The equation of state of the site-dependent Hubbard model on the diamond chain

Spin-½ electrons move on an infinite one-dimensional lattice with sites A, B and C in each cell. Each cell's bonds, with the far end's cell offset in brackets, are A–B, A–C, B–A(1), C–A(1). Coordination numbers are 4 for A, and 2 for B and C.

  H = −Σ_bonds t T_ij + Σ_sites U d_i,

with T_ij = Σ_σ (c†_iσ c_jσ + h.c.), n_i = n_i↑ + n_i↓ and d_i = n_i↑ n_i↓. Here t = 1; U = 0 on A; U = 4 on B and C. Let e(n) be the ground-state energy per site at n electrons per site. What do bounds on it prove about the chemical potential, the charge gap at n = 5/3 and phase separation?

Bounds are rounded outwards (lower ones down, upper ones up), the lines' intercepts down, trial values Φ up and the exact e(2) in the safe direction. Percentages come from the printed numbers.

Lower bounds come from Anderson's argument. In a symmetry-averaged state equivalent terms have equal means, so one cell of H − μ Σ n_i has the same mean as any cluster operator h with the same total coefficient for each type of term. That mean is at least the lowest level of h over all particle numbers. The equivalent sites are B ~ C. The coefficients are optimized on the sites A0 B0 C0 A1, and then on A0 B0 C0 A1 B1 C1 A2 B2, there with T_ij and S_i·S_j allowed on further pairs (S_i the spin at i), in 27 s a point. Sites are named by position, so B1 is site B of cell 1. Upper bounds are from matrix-product states of bond dimension up to 56. The gap between the two is given relative to the energy that the upper bound gains over uncorrelated sites, filled at random so as to minimize just the on-site terms.

At n = 5/3, with sites numbered from 1 as listed, the coefficients on four sites, at μ = 4.94, round to
  h = −4(T_12 + T_13 + T_24 + T_34)/4 + 8(d_2 + d_3)/2 − 4.94(n_1 + n_4)/2 − 9.88(n_2 + n_3)/2.
With 0, 1, 2, … electrons the lowest levels are about 0.00, −6.06, −11.61, −15.20, −17.67, −20.14, −22.077, −22.076, −21.64. The proved minimum gives e ≥ [−22.0772 + 4.94 × 5]/3 ≥ 0.874.

The table's other lower bounds, including all those on 8 sites, come from separate certificates that are not shown. Unless stated otherwise, what follows uses the better lower bound in each row. Each certificate holds at every density, as a line of slope μ below e(n).
n | lower bound, 4 sites | lower bound, 8 sites | upper bound | uncorrelated sites | gap | the better bound's line
1/6 | −0.472 | −0.467 | −0.453 | 0 | 3.1% | −0.014 − 2.723n
1/3 | −0.920 | −0.858 | −0.824 | 0 | 4.1% | −0.228 − 1.891n
1/2 | −1.245 | −1.108 | −1.056 | 0 | 4.9% | −0.68 − 0.857n
2/3 | −1.245 | −1.174 | −1.123 | 0 | 4.5% | −1.224 + 0.074n
5/6 | −1.237 | −1.099 | −1.043 | 0 | 5.4% | −1.576 + 0.572n
1 | −1.127 | −1.001 | −0.961 | 0 | 4.2% | −1.608 + 0.607n
4/3 | −0.535 | −0.372 | −0.366 | 0 | 1.6% | −3.9 + 2.646n
5/3 | 0.874 | 0.933 | 0.965 | 1.333 | 8.7% | −6.641 + 4.544n
11/6 | 1.755 | 1.763 | 1.776 | 2.000 | 5.8% | −7.886 + 5.263n
Exactly, e(0) = 0 and e(2) = 8/3.

Since e is convex, its slopes on either side of n lie between those of any chords to a lower and a higher density. The best chords give:
  n = 1/6: μ ≥ (−0.467 − 0)/(1/6) ≥ −2.81 and μ ≤ (−0.824 + 0.467)/(1/6) ≤ −2.14
  n = 1/3: μ ≥ (−0.858 + 0.453)/(1/6) ≥ −2.43 and μ ≤ (−1.056 + 0.858)/(1/6) ≤ −1.18
  n = 1/2: μ ≥ (−1.108 + 0.824)/(1/6) ≥ −1.71 and μ ≤ (−1.123 + 1.108)/(1/6) ≤ −0.09
  n = 2/3: μ ≥ (−1.174 + 1.056)/(1/6) ≥ −0.71 and μ ≤ (−0.961 + 1.174)/(1/3) ≤ 0.64
  n = 5/6: μ ≥ (−1.099 + 1.123)/(1/6) ≥ 0.14 and μ ≤ (−0.961 + 1.099)/(1/6) ≤ 0.83
  n = 1: μ ≥ (−1.001 + 1.123)/(1/3) ≥ 0.36 and μ ≤ (−0.366 + 1.001)/(1/3) ≤ 1.91
  n = 4/3: μ ≥ (−0.372 + 0.961)/(1/3) ≥ 1.76 and μ ≤ (0.965 + 0.372)/(1/3) ≤ 4.02
  n = 5/3: μ ≥ (0.933 + 0.366)/(1/3) ≥ 3.89 and μ ≤ (1.776 − 0.933)/(1/6) ≤ 5.06
  n = 11/6: μ ≥ (1.763 − 0.965)/(1/6) ≥ 4.78 and μ ≤ (2.667 − 1.763)/(1/6) ≤ 5.43
The charge gap at n = 5/3, the jump of the slope, is at most 5.06 − 3.89 = 1.17. Chords cannot show that it is positive.

If two densities coexist, e is linear between them. That rules out these pairs, and any that enclose them:
  0 and 1/3: mixed with weights 1/2 and 1/2, they have energy at least −0.429, but e(1/6) ≤ −0.453;
  1/6 and 1/2: mixed with weights 1/2 and 1/2, they have energy at least −0.788, but e(1/3) ≤ −0.824;
  1/3 and 2/3: mixed with weights 1/2 and 1/2, they have energy at least −1.016, but e(1/2) ≤ −1.056;
  1/2 and 5/6: mixed with weights 1/2 and 1/2, they have energy at least −1.104, but e(2/3) ≤ −1.123;
  5/6 and 4/3: mixed with weights 2/3 and 1/3, they have energy at least −0.857, but e(1) ≤ −0.961;
  1 and 5/3: mixed with weights 1/2 and 1/2, they have energy at least −0.034, but e(4/3) ≤ −0.366;
  4/3 and 11/6: mixed with weights 1/3 and 2/3, they have energy at least 1.051, but e(5/3) ≤ 0.965;
  5/3 and 2: mixed with weights 1/2 and 1/2, they have energy at least 1.799, but e(11/6) ≤ 1.776.

At a given μ the density minimizes e − μn. A line a + sn and a trial value Φ of e − μn then require a + (s − μ)n ≤ Φ.
  At μ = −1 the state with n = 1/2 reaches −0.556, so n ≥ (−0.556 + 0.228)/(−1.891 + 1) ≥ 0.36 and n ≤ (−0.556 + 1.224)/(0.074 + 1) ≤ 0.63.
  At μ = 0.5 the state with n = 1 reaches −1.461, so n ≥ (−1.461 + 0.680)/(−0.857 − 0.5) ≥ 0.57 and n ≤ (−1.461 + 3.900)/(2.646 − 0.5) ≤ 1.14.
  At μ = 2 the state with n = 4/3 reaches −3.032, so n ≥ (−3.032 + 1.608)/(0.607 − 2) ≥ 1.02 and n ≤ (−3.032 + 3.900)/(2.646 − 2) ≤ 1.35.
  At μ = 3.5 the state with n = 4/3 reaches −5.032, so n ≥ (−5.032 + 3.900)/(2.646 − 3.5) ≥ 1.32 and n ≤ (−5.032 + 6.641)/(4.544 − 3.5) ≤ 1.55.